A particle in a convex hexagon

The vertices are A(0, 0), B(3, 0), C(5, 1), D(3, 4), E(1, 3) and F(0, 2). Bound the lowest eigenvalue λ of the continuum −∇² with hard walls.

Bounds are rounded outwards (lower ones down, upper ones up), and mean energies are rounded up. Gaps and errors come from the printed bounds.

Each side has a linear function d that vanishes on it, and a point's distance from it is d/|∇d|.

side | function | length | value at (2, 2) | length/distance
AB | d₁ = y | 3 | 2 | 3/2
BC | d₂ = 2y + 3 − x | √5 | 5 | 1
CD | d₃ = 17 − 3x − 2y | √13 | 7 | 13/7
DE | d₄ = x + 5 − 2y | √5 | 3 | 5/3
EF | d₅ = x + 2 − y | √2 | 2 | 1
FA | d₆ = x | 2 | 2 | 1

The area is S = 13.5, the perimeter P = 14.492, and the last column adds up to Q = 8.0238. As 8d₁ + d₃ + 3d₄ = 32, the inradius is R ≤ 32/(8 + √13 + 3√5) ≤ 1.748. With j = 2.4048255… the first zero of J₀, the classical inequalities for convex regions give:

name | inequality | bound
Hersch | λ ≥ (π/2R)² | 0.8075
Makai | λ ≥ (πP/4S)² | 0.7108
Faber–Krahn | λ ≥ πj²/S | 1.345
Pólya–Szegő | λ ≤ j²Q/2S | 1.719
Pólya | λ ≤ (πP/2S)² | 2.844

Next, |∇ψ|² = (1/5)(∂xψ − 2∂yψ)² + (1/5)(2∂xψ + ∂yψ)². The longest chords in these directions are (8/5)×(1, −2) (between D and (23/5, 4/5)) and (17/8)×(2, 1) (between A and (17/4, 17/8)). On a chord t×v, the squared derivative along v costs at least π²/t², so λ ≥ π²(5/64 + 64/1445) ≥ 1.208.

Barta's bound is the infimum of −∇²φ/φ for a positive φ. With φ = d₁^0.6 d₂^0.4 d₃^0.9 d₄^0.7 d₅^0.1 d₆^0.8 that ratio is

0.24/d₁² + 1.2/d₂² + 1.17/d₃² + 1.05/d₄² + 0.18/d₅² + 0.16/d₆² − 0.96/(d₁d₂) + 2.16/(d₁d₃) + 1.68/(d₁d₄) + 0.12/(d₁d₅) + 0.72/(d₂d₃) + 2.8/(d₂d₄) + 0.24/(d₂d₅) + 0.64/(d₂d₆) − 1.26/(d₃d₄) + 0.18/(d₃d₅) + 4.32/(d₃d₆) − 0.42/(d₄d₅) − 1.12/(d₄d₆) − 0.16/(d₅d₆).

Exact Bernstein coefficients on 18 triangles show it to be at least 0.956. At (2, 1.9), where d = (1.9, 4.8, 7.2, 3.2, 2.1, 2), it is 0.9587. This bound is below Faber–Krahn's.

Crouzeix–Raviart elements prove λ₂ ≥ 3.21, so Temple's bound is mean − variance/(3.21 − mean). The trial states are d₁d₂d₃d₄d₅d₆ times a polynomial. The mean energy and variance below belong to the polynomial that is best for Temple, and Rayleigh's upper bound has its own.

degree | terms | mean | variance | Temple | Rayleigh | gap/Rayleigh | time
0 | 1 | 1.759 | 1.937 | 0.424 | 1.759 | 76% | 9 ms
1 | 3 | 1.606 | 1.356 | 0.760 | 1.599 | 52% | 10 ms
2 | 6 | 1.640 | 1.263 | 0.835 | 1.542 | 46% | 10 ms
4 | 15 | 1.730 | 1.0984 | 0.987 | 1.502 | 34% | 20 ms
6 | 28 | 1.759 | 0.986 | 1.079 | 1.489 | 28% | 40 ms
8 | 45 | 1.758 | 0.902 | 1.136 | 1.4844 | 23% | 60 ms

Lehmann–Goerisch with 716 quintic finite-element functions gives 1.480600 ≤ λ ≤ 1.480601. Measured from the latter, Temple's error at degree 8 is about 91 times Rayleigh's. At E, with 161.6°, ψ grows as r^1.11, but these polynomials as r².